16 s and d bosons between the U(5), O(6) and SU(3) limits: the lowest L = 4 level

In the interacting boson model of a nucleus, 16 bosons occupy one s and five d states. With n_d the number of d bosons, d̃_m = (−1)^m d_(−m) and T_k = [d† × d̃] coupled to rank k,
H = −Q·Q − 2 T₃·T₃, Q = d†s + s†d̃ − 0.6 (√7/2) T₂,
in units of the quadrupole strength. Bound E, the lowest energy with angular momentum L = 4.

After allowing for any numerical error, bounds are rounded outwards (lower ones down, upper ones up), and gaps come from the printed numbers. In the pair matrices, diagonal elements are rounded down, and the others away from zero.

Q = 0.4 Q′ + 0.6 Q″ mixes generators of O(6) and SU(3), so Q·Q = 0.4 Q′·Q′ + 0.6 Q″·Q″ − 0.42 T₂·T₂. In the labels σ of O(6) and τ of O(5), Q′·Q′ = σ(σ + 4) − τ(τ + 3), while Q″·Q″ = C/2 − 3L(L + 1)/8 with the SU(3) Casimir C = λ² + μ² + λμ + 3λ + 3μ, and T₂·T₂ = [4n_d(n_d + 5) − 4τ(τ + 3) + L(L + 1)]/14. Also T₃·T₃ = τ(τ + 3)/2 − L(L + 1)/10. So at L = 4, H = f − 0.4 σ(σ + 4) − 0.3 C, with f = 0.6 n_d + 0.12 n_d² − 0.72 τ(τ + 3) + 9.1, and E is at least the sum of the parts' minima. This L allows τ = 2, 3, 4, 5, 6, … with n_d = τ, τ + 2, …, and f is least at n_d = 16, τ = 16. With σ ≤ 16 and C ≤ 32·35 (at λ = 32, μ = 0), E ≥ −169.46 − 128 − 336 ≥ −633.46. The first two parts both conserve τ, and together are tridiagonal in n_d, since σ(σ + 4) = 16·20 − P†P with P = d̃·d̃ − s². At τ = 16 the only element is (−297.46). Next, τ = 15 has no level below −277.30, τ = 14 none below −258.16 and τ = 13 none below −240.04, nor do the remaining τ. So E ≥ −297.46 − 336 ≥ −633.46.

H is also a sum over 120 pairs, once one-body terms are shared among 15 partners. On the pair states (s², d²) of spin 0, (sd, d²) of spin 2 and d² of spin 4, the pair Hamiltonian, rounded so that its lowest eigenvalues can only fall, is [−0.6667, −4.4722; −4.4722, 3.7493], [−2.6287, 2.245; 2.245, −3.5207] and −1.3507, with lowest eigenvalues ≥ −3.4463, −5.3636 and −1.3507. So E ≥ 120·(−5.3636) ≥ −643.64. Fixing ⟨L·L⟩ = 20 gives −535.66. That optimum is no state, since its unrounded moments give Var(n_d) ≈ −13.

Squares of one-body operators can't be negative, so they can be subtracted from H first, as can any multiple of L·L − 20, which vanishes in this sector. The best choice, rounded, is O₁†·O₁ + 0.188 (L·L − 20), with O₁ = −0.11 d†s − 0.68 s†d̃ − 0.83 (√7/2) T₂. The pair matrices become [−0.6434, −4.8067; −4.8067, 3.2527], [−3.2623, 1.0183; 1.0183, −2.2175] and −3.8851, with lowest eigenvalues ≥ −3.8819, −3.8844 and −3.8851. So E ≥ 120·(−3.8851) ≥ −466.22. Unrounded, the bound is −466.07. Reoptimized, it falls to −519.96 without the squares of rank 2, while any other one kind can be left out to these digits.

The lowest L = 4 states of the three symmetry limits, and diagonalization (813 states), give upper bounds. The relaxations' moments are uncertified.
source | bound on E | ⟨n_d⟩ | ⟨n_d²⟩ | ⟨Q·Q⟩ | ⟨T₃·T₃⟩
U(5) vibrator | ≤ −135.61 | 2.00 | 4.00 | 129.62 | 3.00
O(6) γ-soft rotor | ≤ −332.19 | 7.35 | 58.20 | 326.19 | 3.00
SU(3) rotor | ≤ −443.10 | 10.43 | 112.46 | 419.87 | 11.62
diagonalization | ≤ −451.53 | 9.65 | 97.00 | 419.30 | 16.12
with squares (40 ms) | ≥ −466.07 | 10.04 | 109.46 | 417.04 | 24.51
pairs and L·L (30 ms) | ≥ −535.66 | 11.92 | 129.43 | 374.47 | 80.59
So −466.07 ≤ E ≤ −451.53, with the lower bound from the unrounded squares, which aren't printed. Relative to the quadrupole energy 419.30, the gaps are 43% for the separate Casimirs, 43% for the tridiagonal bound, 20% for pairs with ⟨L·L⟩ fixed and 3.5% with squares.

Two lower bounds and the upper bound, for even L up to 8:
L | tridiagonal | with squares | E ≤
0 | −622.40 | −469.78 | −455.55
2 | −639.83 | −468.68 | −454.34
4 | −633.46 | −466.07 | −451.53
6 | −623.45 | −461.88 | −447.09
8 | −609.80 | −455.99 | −440.97
E(2) − E(0) lies between −13.13 and 15.44, so these bounds don't order the two.